A quantum dot of 16 unit cubes in two layers

Layer 1:
· · · A ·
B C D E F
G H I J ·
· K · · ·

Layer 2:
· · · · ·
· L M N ·
· O · P ·
· · · · ·

Layers are stacked along z, with x to the right and y up the page. Bound the lowest eigenvalue λ of the continuum −∇² in the union of A to P, with ψ = 0 on its surface. Then bound the probabilities of some well-occupied cubes.

Bounds, including those on probabilities, are rounded outwards (lower ones down, upper ones up). Gaps and the probabilities' ranges come from the printed bounds.

Enlarging the dot lowers λ, so the enclosing 5×4×2 box gives λ ≥ π²(1/25 + 1/16 + 1/4) ≥ 3.479. The ball of the same volume 16, with a radius just under 1.5632, lies lower too (Faber–Krahn), so λ ≥ π²/1.5632² ≥ 4.038. Along a wall-to-wall chord of length ℓ, the kinetic energy is at least π²/ℓ² per unit probability. Summed over the axis-parallel chords through a point, 1/ℓ² is 1/25 + 1/9 + 1/4 = 361/900 in C and E; 1/16 + 1/9 + 1/4 = 61/144 in H and J; 1/25 + 1/4 + 1/4 = 27/50 in D; 1/9 + 1/4 + 1/4 = 11/18 in L and N; 1/25 + 1/4 + 1 = 129/100 in B; 1/16 + 1/4 + 1 = 21/16 in G and I; and no less in A, F, K, M, O and P. So λ ≥ 361π²/900 ≥ 3.958.

A plane section, which costs at least its own lowest level (certified separately), can replace two of the chords. Each cube then pays for its section and for the chord normal to it.

normal | sections and their lower bounds | a cheapest cube | λ ≥
x | AEJNP, CHKLO 4.69; DIM 9.58; BG 12.33; F 19.73 | C: 4.69 + π²/25 | 5.08
y | BCDEFLMN 3.43; GHIJOP 7.99; A, K 19.73 | C: 3.43 + π²/9 | 4.52
z | ABCDEFGHIJK 2.81; LMNOP 8.98 | C: 2.81 + π²/4 | 5.27

The inscribed 4×2×1 box BCDEGHIJ gives λ ≤ 21π²/16 ≤ 12.96. A better trial state mixes the normalized ground states of four boxes, each extended by zero: u₁ on BCDEGHIJ (4×2×1, level 12.96), u₂ on CDELMN (3×1×2, level 13.44), u₃ on CHLO (1×2×2, level 14.81) and u₄ on EJNP (1×2×2, level 14.81). Where they overlap, (∫uᵢuⱼ, ∫∇uᵢ·∇uⱼ) is (0.321, 1.79) for u₁u₂; (0.347, 1.94) for u₁u₃; (0.144, 0.800) for u₁u₄; (0.214, 1.30) for u₂u₃ and u₂u₄. These are rounded to the safe side, and ψ = 10u₁ + 8u₂ + 6u₃ + 3u₄ has ∫ψ² ≥ 341.456 and ∫|∇ψ|² ≤ 3577.01, so λ ≤ 10.48.

Hersch's method gives each shared face its own number p, and adds p∫ψ² over that face to the energy on one side and −p∫ψ² on the other, which changes nothing in total. Each cube then separates into intervals with these Robin coefficients at their ends (∞ at walls), and λ is at least the lowest cube's level. The table gives each interval's two coefficients and its ground state, with rounded constants and coordinates measured within the cube, and adds up the exact levels, each rounded down.

cube | x ends: ground state | y | z | level ≥
A | (∞, ∞): sin(πx) | (−3.4, ∞): sinh(3.39(1−y)) | (∞, ∞): sin(πz) | 9.86 − 11.51 + 9.86 = 8.21
B | (∞, −2): sinh(1.92x) | (−0.2, ∞): sin(1.43(1−y)) | (∞, ∞): sin(πz) | −3.67 + 2.05 + 9.86 = 8.24
C | (2, 0.2): sin(1.20x + 0.54) | (0.2, ∞): sin(1.69(1−y)) | (∞, 0.8): sin(1.96z) | 1.43 + 2.85 + 3.83 = 8.11
D | (−0.2, −0.1): cosh(0.557(1−x) − 0.18) | (1.1, ∞): sin(2.06(1−y)) | (∞, 1.1): sin(2.06z) | −0.32 + 4.24 + 4.24 = 8.16
E | (0.1, 3.4): sin(1.29(1−x) + 0.36) | (0.8, 3.4): sin(1.60(1−y) + 0.44) | (∞, 0.9): sin(1.99z) | 1.65 + 2.54 + 3.97 = 8.16
F | (−3.4, ∞): sinh(3.39(1−x)) | (∞, ∞): sin(πy) | (∞, ∞): sin(πz) | −11.51 + 9.86 + 9.86 = 8.21
G | (∞, −2.2): sinh(2.14x) | (∞, 0.2): sin(1.69y) | (∞, ∞): sin(πz) | −4.58 + 2.85 + 9.86 = 8.13
H | (2.2, 0.8): cos(1.48x − 0.98) | (3.4, −0.2): sin(1.08y + 0.31) | (∞, 1.6): sin(2.20z) | 2.17 + 1.16 + 4.83 = 8.16
I | (−0.8, −0.4): cosh(1.18(1−x) − 0.35) | (∞, −1.1): sinh(0.553y) | (∞, ∞): sin(πz) | −1.40 − 0.31 + 9.86 = 8.15
J | (0.4, ∞): sin(1.79(1−x)) | (∞, −0.8): sin(0.759y) | (∞, 1.2): sin(2.09z) | 3.20 + 0.57 + 4.37 = 8.14
K | (∞, ∞): sin(πx) | (∞, −3.4): sinh(3.39y) | (∞, ∞): sin(πz) | 9.86 − 11.51 + 9.86 = 8.21
L | (∞, 0.7): sin(1.92x) | (0.9, ∞): sin(1.99(1−y)) | (−0.8, ∞): sin(0.759(1−z)) | 3.68 + 3.97 + 0.57 = 8.22
M | (−0.7, −0.5): cosh(1.16(1−x) − 0.46) | (∞, ∞): sin(πy) | (−1.1, ∞): sinh(0.553(1−z)) | −1.35 + 9.86 − 0.31 = 8.20
N | (0.5, ∞): sin(1.84(1−x)) | (1.3, ∞): sin(2.12(1−y)) | (−0.9, ∞): sin(0.542(1−z)) | 3.37 + 4.49 + 0.29 = 8.15
O | (∞, ∞): sin(πx) | (∞, −0.9): sin(0.542y) | (−1.6, ∞): sinh(1.43(1−z)) | 9.86 + 0.29 − 2.04 = 8.11
P | (∞, ∞): sin(πx) | (∞, −1.3): sinh(0.978y) | (−1.2, ∞): sinh(0.790(1−z)) | 9.86 − 0.96 − 0.63 = 8.27

Hence λ ≥ 8.11, set by C and O, which beats the planes' 5.27. Subdividing tightens this. Each row below uses the optimal p on its grid for the lower bound, and Rayleigh–Ritz with piecewise triquadratic functions for the upper one. Graded parts grow as 1:3:5 from both ends.

parts per side | numbers p | functions | lower | upper | gap/upper | time
1 | 22 | 45 | 8.18 | 9.44 | 13% | 10 ms
2 equal | 280 | 651 | 8.41 | 9.20 | 8.6% | 60 ms
4 equal | 2656 | 6615 | 8.71 | 9.11 | 4.4% | 0.7 s
4 graded | 2656 | 6615 | 8.82 | 9.09 | 3.0% | 0.7 s
6 graded | 9432 | 24035 | 8.93 | 9.07 | 1.5% | 4.6 s

Add a potential ±v where the ground state has probability P. As a trial state it gives λ(±v) ≤ λ ± vP, so with λ ≤ 9.07, Hersch's lower bounds on λ(+v) and λ(−v) confine P.

place | v | λ(+v) ≥ | λ(−v) ≥ | proved range of P | best trial state
D | 5 | 9.46 | 7.40 | 7.8% to 33.4% | 19.1%
C | 2 | 9.08 | 8.37 | 0.5% to 35.0% | 18.0%
H | 2 | 9.02 | 8.42 | at most 32.5% | 14.0%